Sturm sequences for nine atoms in a Kerr cavity with eight excitations

A boson a and a spin 9/2 have H = Ua†²a² + δa†a + g(a†S⁻ + aS⁺), with a†a + Sᶻ = 7/2. Enclose the two lowest levels E₀ and E₁ for
  (a) U = 3, δ = 4, g = 3
  (b) U = 1, δ = 8, g = 1
  (c) U = −1, δ = 8, g = 1
  (d) U = 2, δ = 8, g = 1

Bounds are rounded outwards (lower ones down, upper ones up), and square roots are rounded up. Percentages come from the rounded numbers as printed, and are rounded up.

(a) In the states with k photons, for k = 0 to 8, H is tridiagonal, and the squared element from k to k + 1 is cₖ = g²(k + 1)(8 − k)(k + 2). The diagonal is d = (0, 4, 14, 30, 52, 80, 114, 154, 200), and c = (144, 378, 648, 900, 1080, 1134, 1008, 648). With √c ≤ (12, 19.5, 25.5, 30, 32.9, 33.7, 31.8, 25.5), Gershgorin gives E₀ ≥ −31. Gaussian elimination writes H − E as a sum of squares, weighted by the pivots q₀ = d₀ − E and qₖ₊₁ = dₖ₊₁ − E − cₖ/qₖ. By Sylvester's law of inertia, as many are negative as there are levels below E. They are exact fractions, shown rounded:
E | pivots (rounded) | levels below E
−22.3 | 22.30, 19.84, 17.25, 14.73, 13.22, 20.61, 81.28, 163.90, 218.35 | 0
−22.2 | 22.20, 19.71, 17.03, 14.14, 10.55, −0.20, 5737.54, 176.02, 218.52 | 1
−5.7 | 5.70, −15.56, 43.99, 20.97, 14.78, 12.62, 29.87, 125.95, 200.56 | 1
−5.6 | 5.60, −16.11, 43.06, 20.55, 13.81, 7.37, −34.31, 188.98, 202.17 | 2
So −22.3 < E₀ < −22.2 and −5.7 < E₁ < −5.6. E₁ − E₀ is 16.6 to within 0.7%.

(b) The diagonal is d = (0, 8, 18, 30, 44, 60, 78, 98, 120), and c = (16, 42, 72, 100, 120, 126, 112, 72). With √c ≤ (4, 6.5, 8.5, 10, 11, 11.3, 10.6, 8.5), Gershgorin gives E₀ ≥ −4.
E | pivots (rounded) | levels below E
−2.1 | 2.10, 2.48, 3.17, 9.39, 35.46, 58.72, 77.95, 98.66, 121.37 | 0
−2 | 2.00, 2.00, −1.00, 104.00, 45.04, 59.34, 77.88, 98.56, 121.27 | 1
5.8 | −5.80, 4.96, 3.73, 4.90, 17.78, 47.45, 69.54, 90.59, 113.41 | 1
5.9 | −5.90, 4.81, 3.37, 2.74, 1.67, −17.76, 79.20, 90.69, 113.31 | 2
So −2.1 < E₀ < −2 and 5.8 < E₁ < 5.9. E₁ − E₀ is 7.9 to within 1.3%.

(c) The diagonal is d = (0, 8, 14, 18, 20, 20, 18, 14, 8), and c = (16, 42, 72, 100, 120, 126, 112, 72). With √c ≤ (4, 6.5, 8.5, 10, 11, 11.3, 10.6, 8.5), Gershgorin gives E₀ ≥ −5.1.
E | pivots (rounded) | levels below E
−2.7 | 2.70, 4.77, 7.90, 11.59, 14.07, 14.17, 11.81, 7.22, 0.72 | 0
−2.6 | 2.60, 4.45, 7.15, 10.54, 13.11, 13.45, 11.23, 6.63, −0.27 | 1
−2.2 | 2.20, 2.93, 1.85, −18.67, 27.56, 17.85, 13.14, 7.68, 0.82 | 1
−2.1 | 2.10, 2.48, −0.83, 106.95, 21.17, 16.43, 12.43, 7.09, −0.05 | 2
So −2.7 < E₀ < −2.6 and −2.2 < E₁ < −2.1. E₁ − E₀ is 0.5 to within 20.0%.

(d) The diagonal is d = (0, 8, 20, 36, 56, 80, 108, 140, 176), and c = (16, 42, 72, 100, 120, 126, 112, 72). With √c ≤ (4, 6.5, 8.5, 10, 11, 11.3, 10.6, 8.5), Gershgorin gives E₀ ≥ −4.
E | pivots (rounded) | levels below E
−2.1 | 2.10, 2.48, 5.17, 24.18, 53.96, 79.88, 108.52, 141.07, 177.59 | 0
−2 | 2.00, 2.00, 1.00, −34.00, 60.94, 80.03, 108.43, 140.97, 177.49 | 1
6.5 | −6.50, 3.96, 2.90, 4.66, 28.02, 69.22, 99.68, 132.38, 168.96 | 1
6.6 | −6.60, 3.82, 2.42, −0.38, 310.05, 73.01, 99.67, 132.28, 168.86 | 2
So −2.1 < E₀ < −2 and 6.5 < E₁ < 6.6. E₁ − E₀ is 8.6 to within 1.2%.